Lowest energy at 2 flux quanta per cell in a hexagonal lattice with plane group p3m1

A spinless charge in the infinite plane has H = (−i∇ − A)² + V, with

V = 0.05 C₁ − 0.05 C₂ − 0.05 C₃
C₁ = cos x + cos y + cos(x − y)
C₂ = cos 2x + cos 2y + cos(2x − 2y)
C₃ = sin 2x − sin 2y − sin(2x − 2y)

The coordinates are the phases bᵢ·r of the cell's reciprocal basis, so ∇² = ∂x² + ∂x∂y + ∂y², with energies in units of ħ²b₁²/2m. Reciprocal vectors G = (h, j) have integer entries, and |G|² = h² + hj + j². Lengths are in units of 1/b₁. The field B = curl A is uniform, and B times the cell's area is 2π × 2. Bound the bottom E₀ of the spectrum.

Bounds are rounded outwards (lower ones down, upper ones up) unless marked ≈, and the factors exp(−X/2) and √(1 − exp(−X)) below are rounded up. Percentages come from the printed numbers.

The cell's area is 4π²/√0.75, so B ≈ 0.2756644, and without V the Landau levels are (2n + 1)B. Term by term V ≥ −(0.05×3 + 0.05×3 + 0.05×3) = −0.45, and subdividing the cell proves V ≥ v = −0.201. Hence E₀ ≥ B + v ≥ 0.0746. By the diamagnetic inequality, E₀ is also at least its value with no field, which plane waves put above −0.0056. To mix the two, let K = (−i∇ − A)² ≥ B and write H = 0.9K + (0.1K + V). The bracket is at least the bottom of −0.1∇² + V, which plane waves put above −0.0436. So E₀ ≥ 0.9B − 0.0436 ≥ 0.2044, better than either.

Let P project on the lowest Landau level. It turns a wave exp(iG·r) into exp(−X/2) times a unitary, with X = |G|²/2B. These are the waves of V and V²:

wave | G² | sum of coefficients' sizes ≤ | X | exp(−X/2) ≤
C₁ | 1 | 3 | 1.8138 | 0.404
C₂ | 4 | 3 | 7.2552 | 0.027
C₃ | 4 | 3 | 7.2552 | 0.027
C₄ = sin x − sin y − sin(x − y) | 1 | 3 | 1.814 | 0.404
C₅ = cos(2x − y) + cos(x − 2y) + cos(x + y) | 3 | 3 | 5.44 | 0.066
C₆ = cos(3x − 2y) + cos(3x − y) + cos(2x − 3y) + cos(2x + y) + cos(x − 3y) + cos(x + 2y) | 7 | 6 | 12.7 | 0.002
C₇ = sin(3x − 2y) − sin(3x − y) + sin(2x − 3y) − sin(2x + y) − sin(x − 3y) + sin(x + 2y) | 7 | 6 | 12.7 | 0.002
C₈ = cos 3x + cos 3y + cos(3x − 3y) | 9 | 3 | 16.3 | 0.001
C₉ = sin 3x − sin 3y − sin(3x − 3y) | 9 | 3 | 16.3 | 0.001
C₁₀ = cos(4x − 2y) + cos(2x − 4y) + cos(2x + 2y) | 12 | 3 | 21.8 | 0.001
C₁₂ = sin 4x − sin 4y − sin(4x − 4y) | 16 | 3 | 29.0 | 0.001

So ‖PVP‖ ≤ 0.15×0.404 + 0.15×0.027 + 0.15×0.027 = 0.0687. Each wave leaks out of the level with amplitude √(1 − exp(−X)), so the squared coupling to higher levels is at most (0.15×0.915 + 0.15×1 + 0.15×1)² ≤ 0.1912. It's also at most ‖PV²P‖, and
V² = 0.01125 + 0.00125 C₂ − 0.005 C₃ − 0.0025 C₄ − 0.0025 C₅ − 0.0025 C₆ + 0.0025 C₇ − 0.0025 C₈ − 0.0025 C₉ + 0.005 C₁₀ + 0.0025 C₁₂
makes that at most 0.01125 + 0.00375×0.027 + 0.015×0.027 + 0.0075×0.404 + 0.0075×0.066 + 0.015×0.002 + 0.015×0.002 + 0.0075×0.001 + 0.0075×0.001 + 0.015×0.001 + 0.0075×0.001 ≤ 0.0154. The two blocks of H are at least B − 0.0687 ≥ 0.20696 and 3B + v ≥ 0.62599. The 2×2 matrix with that diagonal and squared coupling 0.0154 gives E₀ ≥ 0.1729, which is no improvement. From above, the level's Gaussian state damps each wave by exp(−X). Centred at (4/3, 2/3)π, where C₁ ≈ −1.5000, C₂ ≈ −1.5000 and C₃ ≈ 2.5981, it gives E₀ ≤ 0.2634.

The unitaries for (1, 0) and (0, 1) commute up to exp(±2πi × 1/2), so they reduce to 2×2 clock and shift matrices, times phases exp(iθ₁) and exp(iθ₂). Now let P keep N levels. At each θ, Ritz's method gives an upper bound. Any E < (2N + 1)B + v is a lower one if no eigenvalue falls below it on subtracting [PV²P − (PVP)²]/[(2N + 1)B + v − E] (Schur). The best state's energy is stationary in θ, so a grid of half-spacing δ misses it by at most ½Σ|V(G)|(|h| + |j|)²δ² ≈ 0.999δ², an allowance that the lower bounds include.

N | (2N + 1)B + v | E₀ ≥ | E₀ ≤ | width/(B − E₀) | allowance for θ | time
1 | 0.63 | 0.2134 | 0.2368 | 56% | 9.4×10⁻⁵ | 0.98 s
2 | 1.18 | 0.2265 | 0.2368 | 25% | 9.4×10⁻⁵ | 0.9 s
4 | 2.28 | 0.2318 | 0.2362 | 11% | 9.4×10⁻⁵ | 0.8 s
8 | 4.49 | 0.23363 | 0.23443 | 1.9% | 1.0×10⁻⁵ | 1.3 s
32 | 17.72 | 0.233804 | 0.233815 | 0.026% | 1.0×10⁻⁵ | 7.3 s

So 0.233804 ≤ E₀ ≤ 0.233815, and the lattice lowers the energy by between 0.041849 and 0.041861. The lowest level's upper bound alone finds 93% of the proved 0.041849. At other fields:

flux quanta | B | E₀ | B − E₀
0 | 0 | [−0.0056, −0.0055] | [0.0055, 0.0056]
1 | 0.13783 | [0.1094, 0.1096] | [0.0282, 0.0285]
2 | 0.2756644 | [0.233804, 0.233815] | [0.041849, 0.041861]
4 | 0.55133 | [0.4909, 0.4910] | [0.0603, 0.0605]